Confining the equilibrium size of ³Eu in two electrons on four charges 3/4 (square)

Two electrons move in the continuum around fixed point charges: X(1), X(2), X(3) and X(4) go round a square of side R. In atomic units Ĥ = h₁ + h₂ + 1/r₁₂ + C/R, with h = −∇²/2 − (3/4)/r_X(1) − (3/4)/r_X(2) − (3/4)/r_X(3) − (3/4)/r_X(4). Here C/R is the centres' exact repulsion, so C is 4·(9/16)/1 + 2·(9/16)/1.414 ≈ 3.05. The point group is D4h, with X(1) at (0.71, 0, 0)R, X(2) at (0, 0.71, 0)R, X(3) at (−0.71, 0, 0)R and X(4) at (0, −0.71, 0)R. E(R) is the lowest level in ³Eu (transforming like x). Where is its minimum, with the shape held fixed?

Bounds are rounded outwards (lower ones down, upper ones up), C is rounded down in the bound for small R, and each chord's constant term comes from its rounded slope. Gaps and percentages come from the printed numbers, and the gaps are rounded up.

At each size, h is replaced by certified lower bounds on its levels, and 1/r₁₂ by the smaller (Q r₁₂ Q)⁻¹ on a set Q of orbital pairs. That is Bazley's lower bound on E, and it also gives a ρ below the next level. A normalized ψ of K correlated Gaussians gives the upper bound λ, with residual r = (Ĥ − λ)ψ. For a shift c that makes Ĥ + c positive, (Ĥ − E)(Ĥ − ρ)/(Ĥ + c) ≥ 0. This weighted form of Temple's inequality puts E within the gap μ(ρ + c)/(ρ − λ) of λ, for a certified μ ≥ ⟨r|(Ĥ + c)⁻¹|r⟩, rounded up far enough to cover the rounding of λ. An uncertified scan with a small basis locates the well and guides the choice of sizes. At R = 3.27, where ρ = −0.332 and c = 1.999:

K | λ | weighted gap
8 | −0.6850 | 0.00655·1.667/0.3530 ≤ 0.0310
16 | −0.68727 | 0.00145·1.667/0.35527 ≤ 0.00681
32 | −0.68780 | 0.000232·1.667/0.35580 ≤ 0.00109
64 | −0.687885 | 2.59×10⁻⁵·1.667/0.355885 ≤ 0.000122
128 | −0.6878940 | 2.94×10⁻⁶·1.667/0.3558940 ≤ 0.0000138
256 | −0.68789494 | 4.25×10⁻⁷·1.667/0.35589494 ≤ 0.00000200

The well's lowest upper bound is U = −0.68789494, at R = 3.27. Other sizes, each with its own c, can do with fewer Gaussians where they lie well above that:

R | Bazley | ρ | K | λ | weighted gap | best lower bound L | seconds
1.8 | −0.5457 | −0.136 | 8 | −0.5369 | 0.00826·2.593/0.4009 ≤ 0.0535 | −0.5457 | 13
2.8 | −0.6830 | −0.309 | 64 | −0.680817 | 2.61×10⁻⁵·1.774/0.371817 ≤ 0.000125 | −0.680942 | 23
3.13 | −0.6893 | −0.327 | 128 | −0.6874155 | 3.03×10⁻⁶·1.69/0.3604155 ≤ 0.0000143 | −0.6874298 | 39
3.225 | −0.6897 | −0.331 | 256 | −0.68785856 | 4.34×10⁻⁷·1.675/0.35685856 ≤ 0.00000204 | −0.68786060 | 140
3.25 | −0.6897 | −0.331 | 256 | −0.68789160 | 4.25×10⁻⁷·1.682/0.35689160 ≤ 0.00000201 | −0.68789361 | 140
3.27 | −0.6896 | −0.332 | 256 | −0.68789494 | 4.25×10⁻⁷·1.667/0.35589494 ≤ 0.00000200 | −0.68789694 | 140
3.277 | −0.6896 | −0.332 | 256 | −0.68789140 | 4.30×10⁻⁷·1.669/0.35589140 ≤ 0.00000202 | −0.68789342 | 130
3.3 | −0.6897 | −0.335 | 256 | −0.68786304 | 4.56×10⁻⁷·1.673/0.35286304 ≤ 0.00000217 | −0.68786521 | 130
3.39 | −0.6892 | −0.351 | 128 | −0.6875207 | 3.40×10⁻⁶·1.641/0.3365207 ≤ 0.0000166 | −0.6875373 | 43
3.7 | −0.6855 | −0.401 | 64 | −0.684113 | 2.50×10⁻⁵·1.566/0.283113 ≤ 0.000139 | −0.684252 | 19
4.8 | −0.6612 | −0.504 | 16 | −0.6594 | 0.00141·1.492/0.1554 ≤ 0.0136 | −0.6612 | 13
8 | −0.6077 | −0.567 | 8 | −0.6050 | 0.00307·1.623/0.0380 ≤ 0.1312 | −0.6077 | 10
15 | −0.5847 | −0.566 | 8 | −0.5831 | 0.000381·1.801/0.0171 ≤ 0.0402 | −0.5847 | 11

Scaling lengths by R turns R²Ĥ into a kinetic energy plus R times a fixed potential, so R²E is concave and lies above its chords. Between sizes a and b, R²(E − U) is therefore at least its own chord less |U|(R − a)(b − R). Give each size with L > U the reach w = R√((L − U)/|U|), rounded down. By Cauchy–Schwarz, E stays above U between two sizes whose reaches add up to more than the step between them:

R | L − U | w | w + next w, against the step
1.8 | 0.14219494 | 0.818 | 1.099 > 1
2.8 | 0.00695294 | 0.281 | 0.3623 > 0.33
3.13 | 0.00046514 | 0.0813 | 0.104 > 0.095
3.225 | 0.00003434 | 0.0227 | 0.02721 > 0.025
3.25 | 0.00000133 | 0.00451 | —
3.27 | −0.00000200 | no reach | —
3.277 | 0.00000152 | 0.00487 | 0.02647 > 0.023
3.3 | 0.00002973 | 0.0216 | 0.0988 > 0.09
3.39 | 0.00035764 | 0.0772 | 0.3462 > 0.31
3.7 | 0.00364294 | 0.269 | 1.214 > 1.1
4.8 | 0.02669494 | 0.945 | 3.675 > 3.2
8 | 0.08019494 | 2.73 | 8.53 > 7
15 | 0.10319494 | 5.8 | —

For small R, uniting the centres and dropping the electrons' repulsion (1s 2s, charge 3) gives E ≥ −5.625 + 3.0454/R, which is at least 0.46 up to R = 0.5. Its reach there is 0.645, and 1.463 > 1.3 joins it to R = 1.8. Over R ≤ 15, then, E is lowest between R = 3.25 and 3.277 (±0.41%), which proves a local minimum. The chords there, rounded down to R²E ≥ 7.31637555 − 4.48684671R and 7.35370099 − 4.49826122R, keep E above −0.6879019 and −0.6878970, so that minimum is in [−0.6879019, −0.68789494]. Reaching R = 15 from there costs at least 0.10319494. The minimum is between 0.12539494 and 0.1254019 below separated centres with one 1s electron on a charge 3/4 and one 1s electron on another charge 3/4 (−9/32 − 9/32 = −0.5625), a depth known to ±0.0028%. Other ways of breaking up, or of changing shape, may lie lower. Bazley's bounds alone first exceed U at R = 2.8 and 3.7, going outwards.